Onsager's bound for Am⁴⁵⁺

In atomic units and in the continuum, 50 electrons around a fixed charge 95 have H = Σ (pᵢ²/2 − 95/rᵢ) + Σ 1/rᵢⱼ, with 1225 pairs. Bound the lowest energy E.

Final and intermediate bounds are rounded outwards (lower ones down, upper ones up), with their coefficients rounded in the safe direction. Gaps and percentages come from the printed numbers.

1. Bare shells. The repulsion is positive and can be dropped. The levels −9025/(2n²), with 2n² places each, fill as 2, 8, 18, 22, so E ≥ −(9025/2)·(2 + 8/4 + 18/9 + 22/16) = −532475/16 ≥ −33280.

2. Screened shells. Let v = δ/(e^(δr) − 1). Lowering the centrifugal 1/r² to v² + δv makes −95v solvable (Eckart), with levels −(95/n − nδ/2)²/2 for all ℓ < n. Once n²δ ≥ 190 a level counts as 0, which is higher. Their filled sum is at least
S = −(95 − δ/2)² − 4(95/2 − δ)² − 9(95/3 − 3δ/2)² − 11(95/4 − 2δ)² = −532475/16 + 2375δ − 137δ²/2.
A cloud with potential Q(1/r − v) turns p²/2 − 95/r into Q/95 of the screened operator plus 1 − Q/95 of the bare one, and each is filled separately.

3. Onsager's inequality. The kernel (1 − e^(−μr))/r < 1/r is positive definite, and completing its square about a potential u(r)/r with u(0) = 0 gives Σ 1/rᵢⱼ ≥ Σ u(rᵢ)/rᵢ − ½∫(u′² + u″²/μ²)dr − 25μ. For u = Q(1 − rv) the integral term is Q²(δ + δ³/(5μ²))(15 − π²)/36, and (15 − π²)/36 < 1/7. The best μ/δ is near (2Q²/875)^(1/3). Here and below, the rows show the best Q from a scan of integers, and a few others.
Q = 25, μ = 1.1δ: E ≥ (5/19)S − (14/19)·33280 − (625/7 + 625/(35·1.1²) + 50·1.1/2)δ ≥ −33280 + 493.4δ − 18.03δ², at least −29910 for δ = 14.
Q = 37, μ = 1.5δ: E ≥ (37/95)S − (58/95)·33280 − (1369/7 + 1369/(35·1.5²) + 50·1.5/2)δ ≥ −33280 + 674.5δ − 26.68δ², at least −29030 for δ = 13.
Q = 50, μ = 1.8δ: E ≥ (10/19)S − (9/19)·33280 − (2500/7 + 2500/(35·1.8²) + 50·1.8/2)δ ≥ −33280 + 825.8δ − 36.06δ², at least −28560 for δ = 11.
Q = 57, μ = 2δ: E ≥ (3/5)S − (2/5)·33280 − (3249/7 + 3249/(35·2²) + 50·2/2)δ ≥ −33280 + 887.6δ − 41.1δ², at least −28490 for δ = 11.

4. A trial state. For this bound, take the filling 1s² 2p⁶ 2s² 3d¹⁰ 3s² 3p⁶ 4f¹⁴ 4s² 4p⁶, which needn't be the atom's own. Average over determinants and drop exchange. By Newton's theorem each pair repels by at most ⟨1/r⟩ of its later member, so each subshell sees a point charge Z* and can be hydrogenic. Within a nodeless one there is a further factor 1 − C(4n, 2n)/16ⁿ, at most 5/8 for 1s, 0.73 for 2p, 0.78 for 3d and 0.81 for 4f. Some combination of hydrogenic 2p, 3p and 4p is orthogonal to the 2p and 3p already chosen, and serves as 4p with energy at most −Z*²/32; likewise for 2s, 3s, 3p and 4s.
1s²: Z* = 95 − 5/16 = 94.6875, energy −2·94.6875²/2 ≤ −8965
2p⁶: Z* = 95 − 2 − 2.5·0.73 = 91.175, energy −6·91.175²/8 ≤ −6234
2s²: Z* = 95 − 8 − 0.5 = 86.5, energy −2·86.5²/8 ≤ −1870
3d¹⁰: Z* = 95 − 10 − 4.5·0.78 = 81.49, energy −10·81.49²/18 ≤ −3689
3s²: Z* = 95 − 20 − 0.5 = 74.5, energy −2·74.5²/18 ≤ −616
3p⁶: Z* = 95 − 22 − 2.5 = 70.5, energy −6·70.5²/18 ≤ −1656
4f¹⁴: Z* = 95 − 28 − 6.5·0.81 = 61.735, energy −14·61.735²/32 ≤ −1667
4s²: Z* = 95 − 42 − 0.5 = 52.5, energy −2·52.5²/32 ≤ −172
4p⁶: Z* = 95 − 44 − 2.5 = 48.5, energy −6·48.5²/32 ≤ −441
The sum gives E ≤ −25310.

Result: −28490 ≤ E ≤ −25310. Relative to the trial state's total binding, 25310, the gaps are 31.5% (no repulsion) and 12.6% (Onsager). Screening with Q = 57 closes 60.1% of the first gap.

Uncertified slack: at Q = 57 and δ = 11 the true one-particle levels are 1s² −4208, 2s² −851, 2p⁶ −845, 3s² −268, 3p⁶ −262, 3d¹⁰ −251, 4s² −103, 4p⁶ −99, 4d¹⁰ −91, 4f⁴ −78. They sum to about −21828, against (3/5)S − (2/5)·33280 ≈ −22578, so step 2 loses 750. A numerical mean field with exchange gives −26437, which is 1127 below the trial bound. That leaves 1303 of the gap 3180 to Onsager's step and that estimate's own error.

Rescaling step 1 shows that a state with kinetic energy T has a nuclear attraction of at most 2√(33280T). In the state of energy E, T = −E ≥ 25310 by the virial theorem, and the repulsion is the attraction less 2T. That falls with T here, so ⟨Σ 1/rᵢⱼ⟩ ≤ 2√(33280·25310) − 2·25310 ≤ 7430.

Second case. Onsager's bound for Og⁶⁸⁺. 50 electrons around a fixed charge 118 have H = Σ (pᵢ²/2 − 118/rᵢ) + Σ 1/rᵢⱼ, with 1225 pairs.

1. Bare shells. The levels −6962/n², with 2n² places each, fill as 2, 8, 18, 22, so E ≥ −6962·(2 + 8/4 + 18/9 + 22/16) = −205379/4 ≥ −51350.

2. Screened shells. Their filled sum is at least
S = −(118 − δ/2)² − 4(59 − δ)² − 9(118/3 − 3δ/2)² − 11(59/2 − 2δ)² = −205379/4 + 2950δ − 137δ²/2.

3. One kernel for everything. The kernel w = 1/r − v has a positive Fourier transform (Mathieu's inequality), and w(0) = δ/2. So the w-energy of 50 unit charges and a central −Q, self-energies included, isn't negative: Σ 1/rᵢⱼ ≥ QΣ w(rᵢ) − (50 + Q²)δ/4.
Q = 25: E ≥ (25/118)S − (93/118)·51350 − (50/4 + 625/4)δ ≥ −51350 + 456.2δ − 14.52δ², at least −47770 for δ = 16.
Q = 34: E ≥ (17/59)S − (42/59)·51350 − (50/4 + 1156/4)δ ≥ −51350 + 548.5δ − 19.74δ², at least −47550 for δ = 14.
Q = 50: E ≥ (25/59)S − (34/59)·51350 − (50/4 + 2500/4)δ ≥ −51350 + 612.5δ − 29.03δ², at least −48130 for δ = 11.

4. Onsager's inequality. The kernel (1 − e^(−μr))/r < 1/r is positive definite, and completing its square about a potential u(r)/r with u(0) = 0 gives Σ 1/rᵢⱼ ≥ Σ u(rᵢ)/rᵢ − ½∫(u′² + u″²/μ²)dr − 25μ. The best μ/δ is near (2Q²/875)^(1/3).
Q = 25, μ = 1.1δ: E ≥ (25/118)S − (93/118)·51350 − (625/7 + 625/(35·1.1²) + 50·1.1/2)δ ≥ −51350 + 493.4δ − 14.52δ², at least −47160 for δ = 17.
Q = 37, μ = 1.5δ: E ≥ (37/118)S − (81/118)·51350 − (1369/7 + 1369/(35·1.5²) + 50·1.5/2)δ ≥ −51350 + 674.5δ − 21.48δ², at least −46060 for δ = 16.
Q = 50, μ = 1.8δ: E ≥ (25/59)S − (34/59)·51350 − (2500/7 + 2500/(35·1.8²) + 50·1.8/2)δ ≥ −51350 + 825.8δ − 29.03δ², at least −45480 for δ = 14.
Q = 58, μ = 2δ: E ≥ (29/59)S − (30/59)·51350 − (3364/7 + 3364/(35·2²) + 50·2/2)δ ≥ −51350 + 895.4δ − 33.67δ², at least −45410 for δ = 13.

5. A trial state.
1s²: Z* = 118 − 5/16 = 117.6875, energy −2·117.6875²/2 ≤ −13850
2p⁶: Z* = 118 − 2 − 2.5·0.73 = 114.175, energy −6·114.175²/8 ≤ −9776
2s²: Z* = 118 − 8 − 0.5 = 109.5, energy −2·109.5²/8 ≤ −2997
3d¹⁰: Z* = 118 − 10 − 4.5·0.78 = 104.49, energy −10·104.49²/18 ≤ −6065
3s²: Z* = 118 − 20 − 0.5 = 97.5, energy −2·97.5²/18 ≤ −1056
3p⁶: Z* = 118 − 22 − 2.5 = 93.5, energy −6·93.5²/18 ≤ −2914
4f¹⁴: Z* = 118 − 28 − 6.5·0.81 = 84.735, energy −14·84.735²/32 ≤ −3141
4s²: Z* = 118 − 42 − 0.5 = 75.5, energy −2·75.5²/32 ≤ −356
4p⁶: Z* = 118 − 44 − 2.5 = 71.5, energy −6·71.5²/32 ≤ −958
The sum is −41113, and rounding up, E ≤ −41110.

Result: −45410 ≤ E ≤ −41110. Relative to the trial state's total binding, 41110, the gaps are 24.9% (no repulsion), 15.7% (Onsager, one kernel) and 10.5% (Onsager). Screening with Q = 58 closes 58.0% of the first gap.

Uncertified slack: at Q = 58 and δ = 13 the true one-particle levels are 1s² −6595, 2s² −1405, 2p⁶ −1398, 3s² −488, 3p⁶ −481, 3d¹⁰ −469, 4s² −211, 4p⁶ −206, 4d¹⁰ −196, 4f⁴ −181. They sum to about −37282, against (29/59)S − (30/59)·51350 ≈ −38188, so step 2 loses 906. A numerical mean field with exchange gives −42653, which is 1543 below the trial bound. That leaves 1851 of the gap 4300 to Onsager's step and that estimate's own error.